Frustrating spins 1/2 on a wheel of 12 with spokes to alternate sites

All 13 sites have spin s = 1/2. H = Σ J Sᵢ·Sⱼ over 18 bonds:
J = 1 on 1–2, 1–12, 3–13, 4–5, 5–6, 6–7, 7–8, 9–13, 10–11, 11–12
J = −1 on 2–3, 3–4, 8–9, 9–10
J = x on 1–13, 5–13, 7–13, 11–13
As x rises from 0, bound the first point x* at which the ground state's total spin changes.

Bounds are rounded outwards (lower ones down, upper ones up), and the intercepts and slopes of the states' lines are rounded up. Percentages come from the printed bounds.

Write H = A + xB. For x ≤ 0, Lieb–Mattis applies to the sublattices {1,5,7,11,13} and {2,3,4,6,8,9,10,12}, of spins 5×1/2 = 5/2 and 8×1/2 = 4, so S = 3/2. Let E be the lowest energy with S = 3/2, and F that of the other 6 sectors. Certified diagonalization (0.2 s) gives, at x = 0:
S | multiplets | energy ≥ | slope ⟨B⟩ ≤
1/2 | 429 | −5.107 | 0.241
3/2 | 572 | −5.435 | 0.475
5/2 | 429 | −4.476 | 0.524
7/2 | 208 | −3.437 | 0.243
9/2 | 65 | −2.077 | 0.605
The 2 sectors left out have energy ≥ −0.296.

Split B into solvable pieces, with S(…) summing spins:
  S₁₃·S(1,5,7,11) ≥ −(1/2)×(2 + 1) = −1.5
So B ≥ −1.5. By Weyl, F ≥ −5.107 − 1.5x while E's state at x = 0 gives E ≤ −5.434 + 0.475x, so x* ≥ 0.327/1.975 ≥ 0.165.

E and F are concave, so they lie above their chords and below their states' lines ⟨A⟩ + x⟨B⟩. The spin holds while one of E's lines is under F's chords, and has changed once one of F's lines is under E's chords. A coarse scan first finds the spin changed at x = 1, so start there.
x = 1: E ≥ −5.326 with line −4.923 − 0.402x, and F ≥ −5.333 (S = 5/2) with line −4.002 − 1.329x.
  −5.434 + 0.475x minus F's chord is −0.327 at 0 and 0.374 at 1, so x* ≥ 1×0.327/0.701 ≥ 0.46.
  −4.002 − 1.329x minus E's chord is 1.433 at 0 and −0.005 at 1, so x* ≤ 1×1.433/1.438 ≤ 1.00.
x = 0.7: E ≥ −5.26 with line −5.227 − 0.046x, and F ≥ −5.1 (S = 1/2) with line −4.905 − 0.275x.
  [0, 0.7] is safe: at worst, where two of E's lines meet at 0.207/0.521, −5.245 < −5.104.
  −4.923 − 0.402x minus F's chord is −0.1044 at 0.7 and 0.008 at 1, so x* ≥ 0.7 + 0.3×0.1044/0.1124 ≥ 0.978.
  −4.002 − 1.329x minus E's chord is 0.3277 at 0.7 and −0.005 at 1, so x* ≤ 0.7 + 0.3×0.3277/0.3327 ≤ 0.996.
x = 0.99: E ≥ −5.3218 with line −4.9357 − 0.3899x, and F ≥ −5.3194 (S = 5/2) with line −4.004 − 1.3286x.
  [0.7, 0.99] is safe: at worst, at 0.99, −5.321 < −5.320.
  −4.9357 − 0.3899x minus F's chord is −0.002301 at 0.99 and 0.0074 at 1, so x* ≥ 0.99 + 0.01×0.002301/0.009701 ≥ 0.9923.
  −4.004 − 1.3286x minus E's chord is 0.002486 at 0.99 and −0.0066 at 1, so x* ≤ 0.99 + 0.01×0.002486/0.009086 ≤ 0.9928.

So 0.9923 ≤ x* ≤ 0.9928. The width is 0.050% of the lower end, and Weyl's bound reached 17% of that end. To first order in x, S = 1/2 would cross at (−5.107 + 5.435)/(0.475 − 0.241) ≈ 1.40. Classical spins start to cant near 0.250. Further diagonalization finds a ground state with S = 5/2 at x = 0.995, 1, 1.5, 2, 3, 5 and 10.